Which occupied and virtual blocks of T1 and T2 matter: 8 electrons in 8 orbitals of the molecule BC#CF with its C2–C3 bond stretched to 1.40 Å

The molecule C₂H₂BF (SMILES BC#CF, with its heavy atoms numbered from the left), with its C2–C3 bond stretched from 1.21 to 1.40 Å. It lies in the yz plane. We keep 8 electrons in 8 localized RHF/6-31G orbitals, and freeze the other 20. Filled in the mean field: 1 = σ(C2–C3), 2 = px(F), 3 = πy(C2–C3), 4 = πx(C2–C3). Empty: 5 = px(B), 6 = πx*(C2–C3), 7 = πy*(C2–C3), 8 = σ*(C2–C3).

H = Σ h_pq E_pq + ½ Σ (pq|rs)(E_pq E_rs − δ_qr E_ps), where E_pq = a_p†a_q + b_p†b_q, and a and b annihilate up and down electrons. Our bounds are for this finite model, defined by these rounded integrals, with h_pq = h_qp, (pq|rs) = (qp|rs) = (rs|pq) and all others zero. Repulsion integrals under 8 were replaced by their mean field. All energies are in millihartree.
h11 = −4033, h22 = −3210, h33 = −3163, h44 = −2994, h55 = −1600, h66 = −3027, h77 = −2926, h88 = −2935, h18 = 91, h24 = −118, h25 = −34, h26 = 64, h37 = 158, h45 = 389, h46 = 195, h56 = −93
(11|11) = 697, (11|22) = 276, (11|33) = 509, (11|44) = 475, (11|55) = 248, (11|66) = 510, (11|77) = 505, (11|88) = 673, (22|22) = 869, (22|33) = 281, (22|44) = 240, (22|55) = 137, (22|66) = 345, (22|77) = 286, (22|88) = 273, (33|33) = 461, (33|44) = 398, (33|55) = 235, (33|66) = 437, (33|77) = 462, (33|88) = 509, (44|44) = 433, (44|55) = 283, (44|66) = 435, (44|77) = 422, (44|88) = 492, (55|55) = 462, (55|66) = 241, (55|77) = 267, (55|88) = 271, (66|66) = 507, (66|77) = 452, (66|88) = 527, (77|77) = 504, (77|88) = 539, (88|88) = 706
(13|13) = 73, (14|14) = 60, (15|15) = 8, (16|16) = 36, (17|17) = 31, (18|18) = 146, (26|26) = 40, (34|34) = 16, (36|36) = 15, (37|37) = 140, (38|38) = 33, (45|45) = 39, (46|46) = 126, (47|47) = 14, (48|48) = 30, (56|56) = 13, (67|67) = 18, (68|68) = 47, (78|78) = 49
(11|18) = −18, (11|24) = 8, (11|26) = −42, (11|37) = −20, (11|45) = −87, (11|46) = −24, (11|56) = −10, (22|18) = −45, (22|24) = 8, (22|25) = 34, (22|26) = 129, (22|37) = −78, (22|45) = −32, (22|46) = −77, (22|56) = 24, (33|18) = −23, (33|24) = 8, (33|26) = −30, (33|37) = −29, (33|45) = −58, (33|46) = −22, (44|18) = 26, (44|26) = −36, (44|37) = 29, (44|45) = −56, (44|46) = 34, (44|56) = −20, (55|18) = 38, (55|24) = −13, (55|25) = −12, (55|26) = −18, (55|37) = 55, (55|45) = 51, (55|46) = 59, (55|56) = −16, (66|18) = −35, (66|24) = 12, (66|26) = −30, (66|37) = −37, (66|45) = −69, (66|46) = −40, (77|18) = 19, (77|26) = −29, (77|37) = 23, (77|45) = −60, (77|46) = 19, (77|56) = −18, (88|18) = 22, (88|26) = −44, (88|37) = 14, (88|45) = −88, (88|46) = 12, (88|56) = −23
(13|17) = −8, (13|38) = −10, (13|78) = 54, (14|15) = −22, (14|16) = −17, (14|58) = −8, (14|68) = 49, (15|68) = −17, (16|48) = 28, (16|58) = −10, (16|68) = −18, (17|38) = 31, (18|24) = −18, (18|37) = 111, (18|46) = 104, (18|56) = −33, (24|37) = −20, (24|46) = −23, (25|26) = 8, (34|67) = 15, (36|47) = 13, (37|46) = 107, (37|56) = −32, (46|56) = −37, (48|58) = −12

We want the energy E of the lowest singlet to within 0.3, using only some blocks of the three-index conditions. A block takes each factor from one class of the mean field's orbitals: occupied (o), {1,2,3,4}; virtual (v), {5,6,7,8}. The variational 2-RDM (two-electron reduced density matrix) lower bound, or bootstrap, is a semidefinite program. Its unknowns are the one- and two-body moments (expectation values), and it minimizes ⟨H⟩ under conditions that the true state meets. The moments that it finds, the minimizer, need not be those of any state. They can be taken real, and averaged over spin rotations and the changes of orbitals' signs that leave H unchanged. We start with the sum rules ⟨N⟩ = 8, ⟨E_pq N⟩ = 8⟨E_pq⟩ and ⟨S²⟩ = 0, and with ⟨O†O⟩ ≥ 0 for every O that removes two electrons (the P condition), adds two (Q) or moves one (G). At each step we try further conditions, shortlist them, and from that list keep the cheapest that meets the target, or else the cheapest that gains at least two thirds as much as the best. A new block can be a matrix of its own, or share one with other blocks, which adds the entries between them. If it joins the last matrix that we kept, we count only the rise in cost.

For orbital 1, say, α1 = a1†a1, β1 = b1†b1, α1′ = 1 − α1, n1 = E11, m1 = 2 − n1, S1 is its spin, and z1 and d1 project on zero and double occupation. A configuration lists the number of electrons in each orbital. The upper bound comes from a trial state, here the lowest singlet eigenvector, at −16040.598. Its main configurations, with their weights rounded down, are 22220000 88.4%, 22110110 2.7%, 22200200 2.1%, 22020020 1.9%, 22210100 1.2%, 12210101 0.68%. Numbers are computed in floating point unless they are called proved. Proved bounds are rounded outwards. Unproved energies and gains can be off by 1 in their last digit, as we round them so that they add up. Working uses the printed numbers, an expectation value given without working uses the unrounded moments, and a 0 may be a small number rounded.

Step 1. P, Q and G give −16048.372, which leaves a gap of 7.774. We show a few of the moments, rounded, in units of 10⁻⁴. We mostly pick ones that differ a lot from the trial state's, or that a test below depends on.
moment | meaning | trial state | minimizer
m4 | holes in πx(C2–C3) | 1069 | 1191
m1n8 | holes in σ(C2–C3) times electrons in σ*(C2–C3) | 283 | 366
m3m4 | holes in πy(C2–C3) times holes in πx(C2–C3) | 407 | 599
m3n7 | holes in πy(C2–C3) times electrons in πy*(C2–C3) | 1312 | 1470
E71E83 | electrons from σ(C2–C3) to πy*(C2–C3) and from πy(C2–C3) to σ*(C2–C3) | −141 | −361
E73E64 | electrons from πy(C2–C3) to πy*(C2–C3) and from πx(C2–C3) to πx*(C2–C3) | −2957 | −3361
E74E36 | electrons from πx(C2–C3) to πy*(C2–C3) and from πx*(C2–C3) to πy(C2–C3) | −12 | −139
Against the trial state, the minimizer changes the terms of H that move no electrons by +12.17. Among the others, it saves most on moving two electrons from πy(C2–C3) and πx(C2–C3) to πx*(C2–C3) and πy*(C2–C3) (−8.26), then two electrons from σ(C2–C3) and πy(C2–C3) to πy*(C2–C3) and σ*(C2–C3) (−3.94).
With K = n5 + n6 + n7 + n8 electrons excited, ⟨K(K − 1)⟩/⟨K⟩ would be 1 for double excitations alone. It is 1.07 in the trial state and 1.33 in the minimizer, whose excitations come in larger bunches.

To find the numbered tests, we scan thousands of simple three-index inequalities at the minimizer, and pick a few that it breaks, favouring short ones with a large estimated gain.

Erdahl's T1 condition is ⟨O†O + OO†⟩ ≥ 0 for any sum O of products of three annihilators. The three-body terms cancel.
(1) This tests the amplitude for moving two electrons from πx(C2–C3) and πx*(C2–C3) to πy(C2–C3) and πy*(C2–C3) with the T1 operators u = a3a7b7, v = b4a6a7 and w = a3a8b8, writing (u,v) for ⟨u†v + vu†⟩.
(u,u) = ⟨α3α7β7 + α3′α7′β7′⟩ = ⟨½ m3 + d7 − ½ m3n7⟩ = ½(996) + 228 − ½(1470) = −9, which is already impossible
(v,v) = ⟨β4α6α7 + β4′α6′α7′⟩ = ⟨½ m4 − ¼ m4n6 − ¼ m4n7 + ¼ n6n7 − ⅓ S4·S6 − ⅓ S4·S7 + ⅓ S6·S7⟩ = ½(1191) − ¼(1718) − ¼(526) + ¼(492) − ⅓(−283) − ⅓(59) + ⅓(−137) = 186.5
(w,w) = ⟨α3α8β8 + α3′α8′β8′⟩ = ⟨½ m3 + d8 − ½ m3n8⟩ = ½(996) + 65 − ½(191) = 467.5
(u,v) = ⟨a3†b7†b4a6⟩ = ⟨⅙ E34E76 + ⅓ E74E36⟩ = ⅙(−121) + ⅓(−139) = −66.5
(u,w) = ⟨a8†b8†b7a7⟩ = ⟨½ E87²⟩ = ½(143) = 71.5
(v,w) = 0
For O = 7u + 2v − w, (O,O) = 49(−9) + 4(186.5) + 467.5 + 28(−66.5) − 14(71.5) − 4(0) = −2090.5, which is impossible. The trial state gives 713.

T2 is like T1, but for products of a creator followed by two annihilators.
(2) This tests the amplitude for moving two electrons from πy(C2–C3) and πy*(C2–C3) to σ(C2–C3) and σ*(C2–C3) with the T2 operators u = b6†a1a8, v = b6†a3a7 and w = b8†a4a8.
(u,u) = ⟨α1β6′α8 + α1′β6α8′⟩ = ⟨½ n8 + ¼ m1n6 − ¼ m1n8 − ¼ n6n8 + ⅓ S1·S6 + ⅓ S1·S8 + ⅓ S6·S8⟩ = ½(256) + ¼(142) − ¼(366) − ¼(170) + ⅓(27) + ⅓(−55) + ⅓(−53) = 2.5
(v,v) = ⟨α3β6′α7 + α3′β6α7′⟩ = ⟨½ n7 + ¼ m3n6 − ¼ m3n7 − ¼ n6n7 + ⅓ S3·S6 + ⅓ S3·S7 + ⅓ S6·S7⟩ = ½(971) + ¼(538) − ¼(1470) − ¼(492) + ⅓(63) + ⅓(−254) + ⅓(−137) ≈ 20.2
(w,w) = ⟨α4α8β8′ + α4′α8′β8⟩ = ⟨½ n8 − d8 + ⅔ S4·S8⟩ = ½(256) − 65 + ⅔(35) ≈ 86
(u,v) = ⟨a1†a8†a7a3⟩ = ⟨⅙ E13E87 − ⅙ E83E17⟩ = ⅙(−96) − ⅙(21) = −19.5
(u,w) = ⟨−a1†b8†b6a4⟩ = ⟨−⅓ E14E86 − ⅙ E84E16⟩ = −⅓(−95) − ⅙(13) = 29.5
(v,w) = 0
For O = 3u + 2v − w, (O,O) = 9(2.5) + 4(20.2) + 86 + 12(−19.5) − 6(29.5) − 4(0) ≈ −222, which is impossible. The trial state gives 113.

A condition's cost is its number of Lagrange multipliers: one for an equation or inequality, and r(r + 1)/2 for each spin block with r rows, which makes 6304 for P, Q and G. Its least eigenvalue is that of its matrix at the current minimizer, in the moments' units, with a row for each distinct product of operators. Its gain is the rise in the bound when we add it and solve again.
condition | cost | least eigenvalue | gain
T1 on ooo | 220 | 8922 | 0.000
T1 on oov | 2380 | −30 | 0.759
T1 on ovv | 2380 | −45 | 0.642
T1 on vvv | 220 | 8897 | 0.000
T2 on o†oo | 2380 | −5.0 | 0.024
T2 on o†ov | 10336 | −30 | 0.597
T2 on o†vv | 2380 | 8859 | 0.000
T2 on v†oo | 2380 | 8850 | 0.000
T2 on v†ov | 10336 | −27 | 1.083
T2 on v†vv | 2380 | −4.4 | 0.012
We keep T1 on oov, and the gap falls to 7.015.

Step 2.
moment | meaning | trial state | minimizer
m3 | holes in πy(C2–C3) | 883 | 981
z1 | σ(C2–C3) empty | 37 | 66
m1n8 | holes in σ(C2–C3) times electrons in σ*(C2–C3) | 283 | 337
m3n5 | holes in πy(C2–C3) times electrons in px(B) | 12 | 134
E73E64 | electrons from πy(C2–C3) to πy*(C2–C3) and from πx(C2–C3) to πx*(C2–C3) | −2957 | −3311
⟨K(K − 1)⟩/⟨K⟩ is 1.24, against 1.07 in the trial state.

(3) This tests the amplitude for moving two electrons from σ(C2–C3) and πy*(C2–C3) to πy(C2–C3) and σ*(C2–C3) with the T2 operators u = b1†a1a8, v = b3†a1a7 and w = b4†a1a6.
(u,u) = ⟨α1β1′α8 + α1′β1α8′⟩ = ⟨½ m1 − z1 + ⅔ S1·S8⟩ = 22
(v,v) = ⟨α1β3′α7 + α1′β3α7′⟩ = ⟨½ m1 − ¼ m1m3 − ¼ m1n7 + ¼ m3n7 + ⅓ S1·S3 + ⅓ S1·S7 + ⅓ S3·S7⟩ = 305
(w,w) = ⟨α1β4′α6 + α1′β4α6′⟩ = ⟨½ m1 − ¼ m1m4 − ¼ m1n6 + ¼ m4n6 + ⅓ S1·S4 + ⅓ S1·S6 + ⅓ S4·S6⟩ = 371
(u,v) = ⟨−a8†b3†b1a7⟩ = ⟨−⅓ E31E87 − ⅙ E81E37⟩ = 86
(u,w) = ⟨−a8†b4†b1a6⟩ = ⟨−⅓ E41E86 − ⅙ E81E46⟩ = 86
(v,w) = ⟨−a7†b4†b3a6⟩ = ⟨−⅓ E43E76 − ⅙ E73E46⟩ = 140
For O = 5u − v − w, (O,O) = 25(22) + 305 + 371 − 10(86) − 10(86) + 2(140) = −214, which is impossible. The trial state gives 322.

(4) This tests the amplitude for moving a pair from πy*(C2–C3) to σ*(C2–C3) with the T1 operators u = a1a8b8, v = a1a7b7 and w = a1a6b6.
(u,u) = ⟨α1α8β8 + α1′α8′β8′⟩ = ⟨½ m1 + d8 − ½ m1n8⟩ = ½(259) + 44 − ½(337) = 5
(v,v) = ⟨α1α7β7 + α1′α7′β7′⟩ = ⟨½ m1 + d7 − ½ m1n7⟩ = ½(259) + 234 − ½(182) = 272.5
(w,w) = ⟨α1α6β6 + α1′α6′β6′⟩ = ⟨½ m1 + d6 − ½ m1n6⟩ = ½(259) + 292 − ½(161) = 341
(u,v) = ⟨a8†b8†b7a7⟩ = ⟨½ E87²⟩ = ½(104) = 52
(u,w) = ⟨a8†b8†b6a6⟩ = ⟨½ E86²⟩ = ½(91) = 45.5
(v,w) = ⟨a7†b7†b6a6⟩ = ⟨½ E76²⟩ = ½(93) = 46.5
For O = 11u − 2v − w, (O,O) = 121(5) + 4(272.5) + 341 − 44(52) − 22(45.5) + 4(46.5) = −1067, which is impossible. The trial state gives 561.

From here on we list a block on its own only if its least eigenvalue is negative, and among the six lowest for single blocks. We try only a few shared matrices: up to five that add a block to the last matrix that we kept and, from step 3, up to two that pair new blocks of the other type, T1 or T2. Where there are more to choose from, we compare their least eigenvalues, and favour low ones. We solve with 12 conditions, and list 8.
condition | cost | least eigenvalue | gain
T1 on ovv | 2380 | −12 | 0.424
T2 on o†oo | 2380 | −4.0 | 0.017
T2 on o†ov | 10336 | −15 | 0.457
T2 on v†ov | 10336 | −15 | 0.552
T2 on v†vv | 2380 | −13 | 0.055
T1 on oov and ooo in one matrix | 1596 | −23 | 0.330
T1 on oov and ovv in one matrix | 7052 | −42 | 1.002
T1 on oov and vvv in one matrix | 1596 | −15 | 0.773
We keep T1 on oov and vvv in one matrix, and the gap falls to 6.242.

Step 3.
moment | meaning | trial state | minimizer
m3 | holes in πy(C2–C3) | 883 | 987
z1 | σ(C2–C3) empty | 37 | 65
m1n6 | holes in σ(C2–C3) times electrons in πx*(C2–C3) | 115 | 181
S5·S7 | spin correlation of px(B) and πy*(C2–C3) | −4 | −29
E73E64 | electrons from πy(C2–C3) to πy*(C2–C3) and from πx(C2–C3) to πx*(C2–C3) | −2957 | −3273

(5) This tests the amplitude for moving two electrons from πy(C2–C3) and πy*(C2–C3) to σ(C2–C3) and σ*(C2–C3) with the T1 operators u = a1a6a8 and v = a3a6a7.
(u,u) = ⟨α1α6α8 + α1′α6′α8′⟩ = ⟨½ m1 − ¼ m1n6 − ¼ m1n8 + ¼ n6n8 + ⅓ S1·S6 + ⅓ S1·S8 + ⅓ S6·S8⟩ = ½(251) − ¼(181) − ¼(331) + ¼(109) + ⅓(36) + ⅓(−65) + ⅓(−55) = −3.25, which is already impossible
(v,v) = ⟨α3α6α7 + α3′α6′α7′⟩ = ⟨½ m3 − ¼ m3n6 − ¼ m3n7 + ¼ n6n7 + ⅓ S3·S6 + ⅓ S3·S7 + ⅓ S6·S7⟩ = ½(987) − ¼(442) − ¼(1425) + ¼(452) + ⅓(75) + ⅓(−259) + ⅓(−135) ≈ 33
(u,v) = ⟨a1†a8†a7a3⟩ = ⟨⅙ E13E87 − ⅙ E83E17⟩ = ⅙(−72) − ⅙(12) = −14
For O = 2u + v, (O,O) = 4(−3.25) + 33 + 4(−14) = −36, which is impossible. The trial state gives 18.7.

(6) This tests the amplitude for moving two electrons from σ(C2–C3) and πy*(C2–C3) to πy(C2–C3) and σ*(C2–C3) with the T2 operators u = b1†a1a8, v = b3†a1a7 and w = b4†a4a8.
(u,u) = ⟨α1β1′α8 + α1′β1α8′⟩ = ⟨½ m1 − z1 + ⅔ S1·S8⟩ = ½(251) − 65 + ⅔(−65) ≈ 17.2
(v,v) = ⟨α1β3′α7 + α1′β3α7′⟩ = ⟨½ m1 − ¼ m1m3 − ¼ m1n7 + ¼ m3n7 + ⅓ S1·S3 + ⅓ S1·S7 + ⅓ S3·S7⟩ = ½(251) − ¼(174) − ¼(175) + ¼(1425) + ⅓(−62) + ⅓(36) + ⅓(−259) = 299.5
(w,w) = ⟨α4β4′α8 + α4′β4α8′⟩ = ⟨½ m4 − z4 + ⅔ S4·S8⟩ = ½(1150) − 312 + ⅔(26) ≈ 280
(u,v) = ⟨−a8†b3†b1a7⟩ = ⟨−⅓ E31E87 − ⅙ E81E37⟩ = −⅓(−523) − ⅙(567) ≈ 80
(u,w) = ⟨−a1†b4†b1a4⟩ = ⟨⅔ S1·S4⟩ = ⅔(−48) = −32
(v,w) = 0
For O = 8u − 2v + w, (O,O) = 64(17.2) + 4(299.5) + 280 − 32(80) + 16(−32) − 4(0) ≈ −493, which is impossible. The trial state gives 975.

We solve with 12 conditions, and list 9.
condition | cost | least eigenvalue | gain
T1 on ovv | 2380 | −16 | 0.236
T2 on o†oo | 2380 | −4.3 | 0.028
T2 on o†ov | 10336 | −18 | 0.229
T2 on v†ov | 10336 | −13 | 0.286
T2 on v†vv | 2380 | −7.4 | 0.013
T1 on oov, vvv and ooo in one matrix | 2012 | −25 | 0.443
T1 on oov, vvv and ovv in one matrix | 8428 | −47 | 1.376
T2 on o†ov and v†ov in one matrix | 41152 | −39 | 0.997
T2 on o†oo and o†ov in one matrix | 22444 | −30 | 0.546
We keep T1 on oov, vvv and ovv in one matrix, and the gap falls to 4.866.

Step 4. The unit is now 10⁻⁵.
moment | meaning | trial state | minimizer
m3 | holes in πy(C2–C3) | 8827 | 9649
n7 | electrons in πy*(C2–C3) | 8765 | 9447
z2 | px(F) empty | 39 | 76
S1·S2 | spin correlation of σ(C2–C3) and px(F) | −2 | 37
E73E64 | electrons from πy(C2–C3) to πy*(C2–C3) and from πx(C2–C3) to πx*(C2–C3) | −29566 | −32911
Against the trial state, the minimizer changes the terms of H that move no electrons by +7.99. Among the others, it saves most on moving two electrons from πy(C2–C3) and πx(C2–C3) to πx*(C2–C3) and πy*(C2–C3) (−6.76), then two electrons from σ(C2–C3) and πx(C2–C3) to πx*(C2–C3) and σ*(C2–C3) (−2.14), then two electrons from σ(C2–C3) and πy(C2–C3) to πy*(C2–C3) and σ*(C2–C3) (−2.04).

T2′ extends T2 by letting each of its two squares add its own single annihilators, on any of the same orbitals, to O.
(7) This tests the amplitude for moving an electron from px(F) to πx(C2–C3) with the T2′ operators u = a2E21, v = m2a1 and w = E41a2.
(u,u) = ⟨m2 − z2 − 2 S1·S2⟩ = 106
(v,v) = ⟨m2 + 2 z2⟩ = 407
(w,w) = ⟨m4 + ½ m1m2 − ½ m1m4 − ½ m2m4 − 2 S1·S4⟩ = 11636
(u,v) = ⟨½ m2 + z2⟩ = 204
(u,w) = ⟨−E42 + ½ E42m2 + E41E12⟩ = −1002
(v,w) = ⟨−½ E42 − ½ E42m2 + ½ E41E12⟩ = −566
For O = 14u − 6v + w, (O,O) = 196(106) + 36(407) + 11636 − 168(204) + 28(−1002) − 12(−566) = −8472, which is impossible. The trial state gives 5478.

We solve with 10 conditions, and list 6.
condition | cost | least eigenvalue | gain
T2 on o†oo | 2380 | −41 | 0.057
T2 on o†ov | 10336 | −21 | 0.031
T2 on v†ov | 10336 | −22 | 0.031
T1 on oov, vvv, ovv and ooo in one matrix | 3388 | −104 | 0.406
T2 on o†ov and o†vv in one matrix | 22444 | −165 | 0.484
T2 on v†oo and v†ov in one matrix | 22444 | −144 | 0.418
The last addition has cut the gain of T2 on v†ov from 0.286 to 0.031. We keep T1 on oov, vvv, ovv and ooo in one matrix, and the gap falls to 4.460.

Step 5. The unit is now 10⁻⁴.
moment | meaning | trial state | minimizer
m3 | holes in πy(C2–C3) | 883 | 963
n7 | electrons in πy*(C2–C3) | 876 | 940
z2 | px(F) empty | 4 | 6
S1·S2 | spin correlation of σ(C2–C3) and px(F) | 0 | 3
E73E64 | electrons from πy(C2–C3) to πy*(C2–C3) and from πx(C2–C3) to πx*(C2–C3) | −2957 | −3288

(8) This tests the amplitude for moving an electron from px(F) to πx(C2–C3) with the T2 operators u = b2†b1a2, v = b4†b1a2 and w = b2†b1a4.
(u,u) = ⟨β1α2β2′ + β1′α2′β2⟩ = ⟨½ m2 − z2 − ⅔ S1·S2⟩ = ½(23) − 6 − ⅔(3) = 3.5
(v,v) = ⟨β1α2β4′ + β1′α2′β4⟩ = ⟨½ m4 + ¼ m1m2 − ¼ m1m4 − ¼ m2m4 − ⅓ S1·S2 − ⅓ S1·S4 + ⅓ S2·S4⟩ = ½(1110) + ¼(12) − ¼(123) − ¼(6) − ⅓(3) − ⅓(−51) + ⅓(−4) ≈ 540
(w,w) = ⟨β1β2′α4 + β1′β2α4′⟩ = ⟨½ m2 − ¼ m1m2 + ¼ m1m4 − ¼ m2m4 − ⅓ S1·S2 − ⅓ S1·S4 + ⅓ S2·S4⟩ = ½(23) − ¼(12) + ¼(123) − ¼(6) − ⅓(3) − ⅓(−51) + ⅓(−4) ≈ 52
(u,v) = ⟨−b4†b2 + b4†b2β1′ + b4†b2α2′⟩ = ⟨−½ E42 + ½ E42m2 + ⅙ E42m1 + ⅙ E41E12⟩ = −½(109) + ½(7) + ⅙(10) + ⅙(1) ≈ −49
(u,w) = ⟨−a4†a2β1′ + a4†a2β2′⟩ = ⟨½ E42m2 − ⅓ E42m1 + ⅙ E41E12⟩ = ½(7) − ⅓(10) + ⅙(1) ≈ 0.3
(v,w) = ⟨−a4†b4†b2a2⟩ = ⟨−½ E42²⟩ = −½(78) = −39
For O = 20u + 2v + w, (O,O) = 400(3.5) + 4(540) + 52 + 80(−49) + 40(0.3) + 4(−39) = −452, which is impossible. The trial state gives 347.

We solve with 8 conditions, and list 6.
condition | cost | least eigenvalue | gain
T2 on o†oo | 2380 | −3.0 | 0.024
T2 on o†ov | 10336 | −1.7 | 0.021
T2 on v†ov | 10336 | −3.2 | 0.040
T2 on v†vv | 2380 | −2.1 | 0.003
T2 on o†ov and o†vv in one matrix | 22444 | −14 | 0.286
T2 on v†oo and v†ov in one matrix | 22444 | −13 | 0.332
We keep T2 on v†oo and v†ov in one matrix, and the gap falls to 4.128.

Step 6.
moment | meaning | trial state | minimizer
m3 | holes in πy(C2–C3) | 883 | 956
n7 | electrons in πy*(C2–C3) | 876 | 939
S3·S7 | spin correlation of πy(C2–C3) and πy*(C2–C3) | −238 | −268
E73E64 | electrons from πy(C2–C3) to πy*(C2–C3) and from πx(C2–C3) to πx*(C2–C3) | −2957 | −3263
E81E64 | electrons from σ(C2–C3) to σ*(C2–C3) and from πx(C2–C3) to πx*(C2–C3) | −1425 | −1522

We solve with 8 conditions, and list 6.
condition | cost | least eigenvalue | gain
T2 on o†oo | 2380 | −2.8 | 0.026
T2 on o†ov | 10336 | −1.7 | 0.016
T2 on v†oo, v†ov and o†oo in one matrix | 16780 | −4.6 | 0.355
T2 on v†oo, v†ov and o†ov in one matrix | 40544 | −7.8 | 0.313
T2 on v†oo, v†ov and o†vv in one matrix | 16780 | −3.2 | 0.114
T2 on v†oo, v†ov and v†vv in one matrix | 16780 | −2.0 | 0.051
We keep T2 on v†oo, v†ov and o†oo in one matrix, and the gap falls to 3.773.

Step 7.
moment | meaning | trial state | minimizer
m3 | holes in πy(C2–C3) | 883 | 960
n6 | electrons in πx*(C2–C3) | 1020 | 1077
n7 | electrons in πy*(C2–C3) | 876 | 947
E73E64 | electrons from πy(C2–C3) to πy*(C2–C3) and from πx(C2–C3) to πx*(C2–C3) | −2957 | −3200
E81E64 | electrons from σ(C2–C3) to σ*(C2–C3) and from πx(C2–C3) to πx*(C2–C3) | −1425 | −1527
Against the trial state, the minimizer changes the terms of H that move no electrons by +6.66. Among the others, it saves most on moving two electrons from πy(C2–C3) and πx(C2–C3) to πx*(C2–C3) and πy*(C2–C3) (−4.85), then two electrons from σ(C2–C3) and πx(C2–C3) to πx*(C2–C3) and σ*(C2–C3) (−1.72), then a pair from πy(C2–C3) to πy*(C2–C3) (−1.72).

We solve with 6 conditions, and list 4.
condition | cost | least eigenvalue | gain
T2 on o†ov | 10336 | 0 | 0.000
T2 on v†oo, v†ov, o†oo and o†ov in one matrix | 50272 | −11 | 0.504
T2 on v†oo, v†ov, o†oo and o†vv in one matrix | 21452 | −3.9 | 0.501
T2 on v†oo, v†ov, o†oo and v†vv in one matrix | 21452 | −1.9 | 0.164
We keep T2 on v†oo, v†ov, o†oo and o†vv in one matrix, and the gap falls to 3.272.

We stop here, at our limit of seven steps.

These seven additions cost 76468, and fall short of the target. Leaving out each matrix in turn would lose 0.498 and 1.188. For comparison, P, Q and G would leave 4.460 with all of T1 at a cost of 15792, or 0.970 with all of T2′ at a cost of 164856.

For the conditions that we kept, the Lagrange multipliers write H as a constant plus terms with nonnegative expectation values (a sum-of-squares certificate, too long to print). Rounding them and the trial state, checking in exact arithmetic and rounding the result outwards proves −16043.871 ≤ E ≤ −16040.597.
Evaluating the certificate in the trial state shows where the remaining gap is, rounded so as to add up: 0.209 in P, 0.041 in Q, 1.526 in G, 0.644 in T1 on oov, vvv, ovv and ooo in one matrix and 0.852 in T2 on v†oo, v†ov, o†oo and o†vv in one matrix.